The one-dimensional soft-Coulomb model of [H–Li–H–H]³⁺

Three electrons on a continuous line repel by w(r) = 1/√(r² + 1), in atomic units. Fixed nuclei of charges 1, 3, 1 and 1 at x = −4.5, −2.5, 1.5 and 4.5 attract each with v(x) = −1/√((x + 4.5)² + 1) − 3/√((x + 2.5)² + 1) − 1/√((x − 1.5)² + 1) − 1/√((x − 4.5)² + 1). E is the lowest doublet, and E′ the lowest quartet. Nuclear repulsion is not included.

Bounds, including those on v, orbital energies and Onsager's cost, are rounded outwards (lower ones down, upper ones up). Gaps and the percentage recovered come from the printed numbers.

Cutting the line at ±11 with Neumann conditions can only lower E, and v ≥ −0.647 outside. With one, two or three electrons out there, their repulsion dropped and the rest bounded as below, the energy is at least −5.669 − 0.647 = −6.316, −3.214 − 2 × 0.647 = −4.508 or −3 × 0.647 = −1.941. So a lower bound for |x| < 11 holds on the whole line, up to −6.316.

At the nuclei, v(−4.5) = −1 − 3/√5 − 1/√37 − 1/√82 = −2.616, v(−2.5) = −1/√5 − 3 − 1/√17 − 1/√50 = −3.831, v(1.5) = −1/√37 − 3/√17 − 1 − 1/√10 = −2.208 and v(4.5) = −1/√82 − 3/√50 − 1/√10 − 1 = −1.851. Inside the cuts, orbitals 1 to 5 have energies of at least −3.214, −2.348, −1.977, −1.730, −1.511. Dropping w gives E ≥ −2 × 3.214 − 2.348 = −8.776.

Onsager: w is positive definite, so the three electrons with countercharges 0.5, 1.5, 0.5 and 0.2 at −4.5, −2.5, 1.5 and 4.5 have energy ≥ 0, self-terms included. In place of their repulsion, v becomes −0.5/√((x + 4.5)² + 1) − 1.5/√((x + 2.5)² + 1) − 0.5/√((x − 1.5)² + 1) − 0.8/√((x − 4.5)² + 1), at a cost of ½(3 + 0.5² + 1.5² + 0.5² + 0.2²)w(0) + 0.75w(2) + 0.1w(3) + 0.75w(4) + 0.25w(6) + 0.3w(7) + 0.1w(9) ≤ 3.539. The new levels inside the cuts give E ≥ −2 × 1.562 − 1.099 − 3.539 = −7.762, recovering 62% of w's effect (about 1.63).

A preliminary trial state gives E ≤ −7.14. Bazley's inequality w ≥ P[P(w + c)⁻¹P]⁻¹P − c holds for any projection P and shift c > 0. If P keeps the orbital products with energy under the cutoff −7.14 + 3c, all others stay at or above −7.14, and a finite matrix gives the bound. Projected singly, the pairs in the orbitals (1,1,2), even or odd under exchange, would trade means for harmonic means:
pair | number | ⟨w⟩ | 1/⟨1/(w + 0.2)⟩ − 0.2
(1,1) even | 1 | 0.781 | 0.738
(1,2) odd | 1.5 | 0.603 − 0.093 ≈ 0.510 | 0.472
(1,2) even | 0.5 | 0.603 + 0.093 ≈ 0.696 | 0.633
First order is about −8.776 + 0.781 + 1.5 × 0.510 + 0.5 × 0.696 ≈ −6.882. The cutoff −6.54 keeps 29 doublets and gives −7.155. The best trial state's main configurations in the first eight orbitals have these uncertified weights.
orbitals | energy | in that matrix's lowest state | in the best trial state
(1,1,3) | −2 × 3.214 − 1.977 = −8.405 | 0.5623 | 0.5637
(1,1,4) | −2 × 3.214 − 1.730 = −8.158 | 0.2277 | 0.2248
(1,1,2) | −2 × 3.214 − 2.348 = −8.776 | 0.1756 | 0.1727
(1,2,3) | −3.214 − 2.348 − 1.977 = −7.539 | 0.0129 | 0.0137
(1,1,5) | −2 × 3.214 − 1.511 = −7.939 | 0.0143 | 0.0135
(1,3,4) | −3.214 − 1.977 − 1.730 = −6.921 | 0.0031 | 0.0039
(2,2,3) | −2 × 2.348 − 1.977 = −6.673 | 0.0017 | 0.0024
all others | – | 0.0024 | 0.0053

Rayleigh–Ritz with walls at ±11 gives upper bounds, and gaps are relative to w's effect, 1.63.
c | cutoff | Neumann states | lower | upper | gap | time
0.2 | −6.54 | 29 | −7.155 | −7.137 | 1.1% | 60 ms
0.5 | −5.64 | 80 | −7.1470 | −7.1410 | 0.37% | 90 ms
1 | −4.14 | 304 | −7.1439 | −7.1425 | 0.086% | 0.17 s
2 | −1.14 | 1464 | −7.14306 | −7.14286 | 0.012% | 2.3 s
So −7.14306 ≤ E ≤ −7.14286. The trial state has ⟨Σw⟩ ≈ 1.23 and largest natural occupations 1.988, 0.999, 0.011, 0.002, with 0.3692, 1.6975, 0.7275 and 0.2058 electrons nearest to x = −4.5, −2.5, 1.5 and 4.5.

The same method encloses the other state.
state | bound without w (inside the cuts) | main orbitals and weight | lower | upper | minus E
lowest quartet | −7.539 | (1,2,3), 73% | −6.52188 | −6.52174 | [0.62098, 0.62132]

Moving the four nuclei gives:
spacings | nuclear repulsion | that plus E | E′ − E
1, 3, 2 | 4.5125 | [−3.63198, −3.63141] | [0.84272, 0.84351]
1.5, 3.5, 2.5 | 3.6811 | [−3.92334, −3.92284] | [0.71589, 0.71656]
2, 4, 3 | 3.08457001 | [−4.05849, −4.05828] | [0.62098, 0.62132]
2.5, 4.5, 3.5 | 2.6480 | [−4.1223, −4.1208] | [0.56581, 0.56758]
3.5, 5.5, 4.5 | 2.0606 | [−4.1875, −4.1860] | [0.55442, 0.55658]
The total falls at each step outwards.